Weighted cluster bounds for the spinless t–V model on the star lattice at n = 7/12

Spinless fermions move on an infinite two-dimensional lattice with sites A, B, C, D, E and F in each cell. Each cell's bonds, with the far end's cell offset in brackets, are of two types:
  α (in triangles): A–B, A–C, B–C, D–E, D–F, E–F
  β (between triangles): A–D, E–B(1,0), F–C(0,1)
Each site has three bonds.

  H = Σ_bonds [−t T_ij + V n_i n_j],

with T_ij = c†_i c_j + h.c. and n_i = c†_i c_i. Here t = 1 and V = 3. There are n = 7/12 fermions per site, or 7/2 per cell, and e is the ground-state energy per site. How well do clusters of 2 to 14 sites bound e from below?

Bounds are rounded outwards (lower ones down, upper ones up). Unless stated otherwise, gaps and percentages come from the printed numbers.

Single bonds. Sharing each site's terms equally among its bonds writes H − μ Σ n_i, with μ = 12, as a sum of two-site operators h.
  α, 6 per cell: h = −T_12 + 3 n_1 n_2 − 4(n_1 + n_2). With N = 0 to 2 fermions the lowest levels are 0, −5 and −5.
  β, 3 per cell: the same h as α.
A cell has ⟨Σ n_i⟩ = 3.5, so e ≥ [6 × (−5) + 3 × (−5) + 12 × 3.5]/6 = −0.5000.

Upper bounds come from trial states. Uncorrelated sites, filled at random, have energy 1.53125. A Hartree–Fock state in a doubled cell (densities that differ by up to 0.69 on equivalent sites) gives e ≤ 0.5402. Separate strips holding 17/18 of the bonds, in matrix-product states of bond dimension 50, give e ≤ 0.5164. A gap is the distance from a lower bound to 0.5164, relative to the energy 1.53125 − 0.5164 ≈ 1.0149 gained over the uncorrelated sites.

Anderson's clusters. Averaging a ground state over the lattice's symmetries keeps its energy and gives equivalent terms equal means. All sites are equivalent. So if a cluster operator h has the same total coefficient, for each type of term, as one cell of H − μ Σ n_i, then 6e − 3.5μ = ⟨h⟩, which is at least the lowest level λ of h over all sectors of particle number. Each bound has its own best μ, and a cluster's means refer to a mixture of the lowest states of h with the right density. The table gives the lower bound on e when each total is shared equally, and when the shares are optimized. Sites are named by position, so B10 is site B of cell (1,0).
row | sites | shape | bonds | largest sector | equal weights | optimized | gap | seconds
(a) | A00 B00 D00 | path | 1α 1β | 3 | −0.6970 | −0.1988 | 70% | <0.1
(b) | A00 B00 C00 D00 | triangle, one dangling site | 3α 1β | 6 | −0.1606 | 0.2969 | 22% | <0.1
(c) | A00 D00 E00 F00 C01 | triangle, two dangling sites | 3α 2β | 10 | −0.4176 | 0.3241 | 19% | <0.1
(d) | A00 B00 C00 D00 E00 F00 | two triangles | 6α 1β | 20 | 0.0697 | 0.3897 | 12% | <0.1
(e) | A00 D00 E00 F00 C01 B10 | triangle, three dangling sites | 3α 3β | 20 | −0.3802 | 0.3843 | 13% | <0.1
(f) | A00 B00 C00 D00 E00 F00 C01 | two triangles, one dangling site | 6α 2β | 35 | −0.0070 | 0.3916 | 12% | 0.2
(g) | A00 B00 C00 D00 E00 F00 C01 B10 | two triangles, two dangling sites | 6α 3β | 70 | −0.0386 | 0.4085 | 11% | 0.2
(h) | A00 B00 C00 D00 E00 F00 A01 B01 C01 | three triangles | 9α 2β | 126 | 0.1117 | 0.4098 | 11% | 0.4
(i) | A00 D00 E00 F00 A01 B01 C01 D01 B10 | two triangles, three dangling sites | 6α 4β | 126 | −0.2221 | 0.4099 | 10% | 0.4
(j) | A00 B00 C00 D00 E00 F00 A01 B01 C01 B10 | three triangles, one dangling site | 9α 3β | 252 | 0.1118 | 0.4197 | 9.5% | 0.6
(k) | A01 D01 E01 F01 C02 F10 A11 B11 C11 D11 | two triangles, four dangling sites | 6α 5β | 252 | −0.3528 | 0.4186 | 9.6% | 0.4
(l) | A00 B00 C00 D00 E00 F00 A01 B01 C01 A10 B10 C10 | four triangles | 12α 3β | 924 | 0.1647 | 0.4341 | 8.1% | 1
(m) | A00 D00 E00 F00 A01 B01 C01 D01 A10 B10 C10 D10 | three triangles, three dangling sites | 9α 5β | 924 | −0.0952 | 0.4221 | 9.3% | 2
(n) | D00 E00 F00 A01 B01 C01 D01 E01 F01 A10 B10 C10 D10 B11 | four triangles, two dangling sites | 12α 5β | 3432 | 0.0555 | 0.4202 | 9.5% | 6
(o) | A01 D01 E01 F01 C02 A10 D10 E10 F10 A11 B11 C11 D11 B20 | three triangles, five dangling sites | 9α 7β | 3432 | −0.2784 | 0.4329 | 8.2% | 4
With equal weights (c), (e), (f), (g), (i), (k), (m), (n) and (o) each lose to some smaller cluster. Optimized, (b) with 4 sites beats every equal-weight row. At equal size, optimized (i) beats (h) and (o) beats (n) despite having fewer bonds.

Number the sites as listed, from 1. Row (a) has bonds α 12, β 13. Its optimized weights, at μ = 7.85, round to
  h = −6 T_12 − 3 T_13 + 18 n_1 n_2 + 9 n_1 n_3 − 25.16 n_1 − 17.13 n_2 − 4.81 n_3.
With 0, 1, 2, … fermions the lowest levels are about 0.00, −28.660, −28.670, −20.10. The proved minimum gives e ≥ [−28.6701 + 7.85 × 3.5]/6 ≥ −0.1992. A separate certificate, not shown, has less rounded coefficients, and its own minimum over all particle numbers gives −0.1988.

Row (c) has bonds α 23 24 34, β 12 45. Its optimized weights, at μ = 6.49, round to
  h = −2.94(T_23 + T_34)/2 − 3.06 T_24 − 3(T_12 + T_45)/2 + 11.55(n_2 n_3 + n_3 n_4)/2 + 6.45 n_2 n_4 + 9(n_1 n_2 + n_4 n_5)/2 − 6.51(n_1 + n_5)/2 − 25.28(n_2 + n_4)/2 − 7.15 n_3.
The levels are about 0.00, −16.34, −20.777, −20.770, −19.44, −11.94. The proved minimum gives e ≥ [−20.7773 + 6.49 × 3.5]/6 ≥ 0.3229. A separate certificate with less rounded coefficients gives 0.3241.

Row (d) has bonds α 12 13 23 45 46 56, β 14. Its optimized weights, at μ = 6.71, round to
  h = −5.16(T_12 + T_13 + T_45 + T_46)/4 − 0.84(T_23 + T_56)/2 − 3 T_14 + 15.01(n_1 n_2 + n_1 n_3 + n_4 n_5 + n_4 n_6)/4 + 2.99(n_2 n_3 + n_5 n_6)/2 + 9 n_1 n_4 − 26.45(n_1 + n_4)/2 − 13.81(n_2 + n_3 + n_5 + n_6)/4.
The levels are about 0.00, −16.49, −20.80, −21.148, −21.146, −20.14, −13.26. The proved minimum gives e ≥ [−21.1478 + 6.71 × 3.5]/6 ≥ 0.3895. A separate certificate with less rounded coefficients gives 0.3897.

Row (h) has bonds α 12 13 23 45 46 56 78 79 89, β 14 69. In its certificate, at μ = 6.51, h is the sum over rows of the coefficient times the average of the operators.
operators | equal share | mean at equal shares (uncertified) | optimized coefficient, rounded
T_ij on α bonds, total −6:
  T_12, T_13, T_79, T_89 | 4/9 | 0.08 | −2.47
  T_23, T_78 | 2/9 | 0.87 | −0.22
  T_45, T_56 | 2/9 | 0.13 | −1.67
  T_46 | 1/9 | 0.11 | −1.64
n_i n_j on α bonds, total 18:
  n_1 n_2, n_1 n_3, n_7 n_9, n_8 n_9 | 4/9 | 0.31 | 7.25
  n_2 n_3, n_7 n_8 | 2/9 | 0.12 | 1.58
  n_4 n_5, n_5 n_6 | 2/9 | 0.42 | 5.03
  n_4 n_6 | 1/9 | 0.14 | 4.14
n_i, total −39.06:
  n_1, n_9 | 2/9 | 0.59 | −12.54
  n_2, n_3, n_7, n_8 | 4/9 | 0.56 | −6.54
  n_4, n_6 | 2/9 | 0.43 | −16.69
  n_5 | 1/9 | 0.98 | −3.29
The terms that leave no choice add −3(T_14 + T_69)/2 + 9(n_1 n_4 + n_6 n_9)/2.
The levels are about 0.00, −10.69, −17.29, −19.96, −20.284, −20.326, −20.327, −19.78, −17.23, −12.06. The proved minimum gives e ≥ [−20.3274 + 6.51 × 3.5]/6 = 0.4096. A separate certificate with less rounded coefficients gives 0.4098. Equal weights let ⟨T_23⟩ exceed ⟨T_12⟩ by 0.79, and the optimum brings both to about 0.34.

Reweighting (h) gains 0.2981, or 74% of its gap at equal weights. By the unrounded bounds of separate runs, reweighting only n_i gives 66% of that gain, only T_ij gives 22% and only n_i n_j gives 8%. Reweighting all but n_i gives 40%, all but T_ij gives 86% and all but n_i n_j gives 92%.

The gap 0.1066 of (h) splits among the terms of H by the difference of their uncertified means:
term | coefficient per site | mean in the bound | in the best trial state | part of the gap
T_ij on α bonds | −1 | 0.3402 | 0.3132 | 0.0270
T_ij on β bonds | −0.5 | 0.6665 | 0.5708 | 0.0479
n_i n_j on α bonds | 3 | 0.2697 | 0.2715 | 0.0054
n_i n_j on β bonds | 1.5 | 0.1828 | 0.2003 | 0.0263

Result: 0.4341 ≤ e ≤ 0.5164, a gap of 8.1%. The lower bound comes from row (l), by a separate certificate that is not shown. The best mean-field energy found, 0.5402, is too high by 0.0238 to 0.1061.